Is there a gap in a qutrit chain with the moves 01 ↔ 10, 02 ↔ 11 and 12 ↔ 21?

Each site of an infinite chain has the states |0⟩, |1⟩, |2⟩, and H = Σhᵢ, where hᵢ acts on 2 consecutive sites as P₁ + P₂ + P₃ + 2P₄, with orthogonal projectors on
P₁: |01⟩ − 2|10⟩
P₂: 3|02⟩ + 2|11⟩
P₃: 2|12⟩ − |21⟩
P₄: |22⟩
Bound Δ, the infimum of the positive spectrum over all finite defects and domain walls between zero-energy states.

All bounds are rounded outwards (lower ones down, upper ones up). The percentage width comes from the printed bounds, as does the percentage after “at least”, which is rounded down.

The moves conserve the count N(1) + 2N(2). Up to period 3, the repeating pattern on which no term acts is 0.

Upper bounds. H maps a finite defect in such patterns only to other shapes and positions of it, and any positive level among these is at least Δ (z is the Bloch phase per step, tried at ±1). A search of hundreds of defects for low levels gave this example:
- …000 1 000… only hops, in steps of 1. On it 5H = 5 − 2z − 2z⁻¹. At z = 1 this is 1/5.

On 3 sites, h₁+h₂ splits the strings on which it acts into connected classes:
001 010 100 (and 1 more with this spectrum): [[1,−2,0], [−2,5,−2], [0,−2,4]]/5, eigenvalues 0, 3/5, 7/5
002 011 020 101 110: [[45,30,0,0,0], [30,33,0,−26,0], [0,0,45,0,30], [0,−26,0,65,−26], [0,0,30,−26,72]]/65, characteristic polynomial x(4225x⁴ − 16900x³ + 23374x² − 12948x + 2313), eigenvalues 0, 0.342, 0.813, 1.19, 1.66
012 021 102 111: [[65,−26,−26,0], [−26,58,0,30], [−26,0,97,30], [0,30,30,40]]/65, characteristic polynomial 4225x⁴ − 16900x³ + 21349x² − 8898x + 324, eigenvalues 0.0402, 0.840, 1.16, 1.96
022 112 121 202 211: [[175,30,0,0,0], [30,72,−26,0,0], [0,−26,65,0,−26], [0,0,0,45,30], [0,0,−26,30,33]]/65, characteristic polynomial 4225x⁵ − 25350x⁴ + 51324x³ − 42146x² + 11955x − 72, eigenvalues 0.00616, 0.626, 1.04, 1.50, …
122 212 221: [[14,−2,0], [−2,5,−2], [0,−2,11]]/5, characteristic polynomial 25x³ − 150x² + 271x − 134, eigenvalues 0.805, 2.30, 2.90
220: 2
222: 4

Lower bounds. Let εₘ be the least nonzero level of m consecutive terms with open ends. Terms more than 1 apart commute, so their products are ≥ 0, and ‖h‖ ≤ 2. Squaring the block and adding its translates, as Knabe did, then gives Δ ≥ (mεₘ − 2)/(m − 1), which no length below makes positive. More flexibly, a semidefinite program makes Σᵢⱼhᵢhⱼ/(m − |i − j|) − γΣhᵢ/m + Y⊗1 − 1⊗Y ≥ 0 on the block, where Y acts on the excited states of m − 1 terms, within each class of strings that they connect. Over all translates Y cancels and only distant products are missing, so H² ≥ γH and Δ ≥ γ.
m | largest matrix | εₘ ≥ | in the class of | unknowns in Y | γ | seconds
2 | 5 | 0.00615 | 022 | 4 | fails (≈ −0.63) | 0.02
3 | 12 | 0.000359 | 0220 | 49 | 0.157 | 0.07
4 | 30 | 0.00002 | 02200 | 362 | 0.199999 | 0.2
5 | 76 | 0.000001 | 022000 | – | not run | 0.05
6 | 196 | 0.00000008 | 0220000 | – | not run | 0.2

What mattered at m = 4. Each version of that inequality is limited by a worst block state (uncertified), whose products at distance 0, 1, … add up to about the best γ, in units of its energy. With Y = 0 it has 57, 42, 1, <1% of its energy on successive terms, whereas Y forces equal shares.
version | % of its energy in the leading parts of h | products by distance | γ
Y = 0 | P₂: 56, P₄: 24, P₃: 19, P₁: 1 | 1.241, −1.654, 0.015, 0.001 | none
no products beyond distance 1 | P₁: 77, P₂: 20, P₃: 3, the rest: <1 | 1.0004, −0.9131 | 0.0873
full | P₁: 100 | 1.000, −0.800, ≈0, ≈0 | 0.199999

So 0.199999 ≤ Δ ≤ 1/5, a width of under 0.001% of the upper bound. The level ε₆ ≤ 0.00000009, with 57, 41, 2, <1, ≈0, ≈0% of its energy on successive terms, lies at least 99% below Δ: the ends put it inside the bulk gap.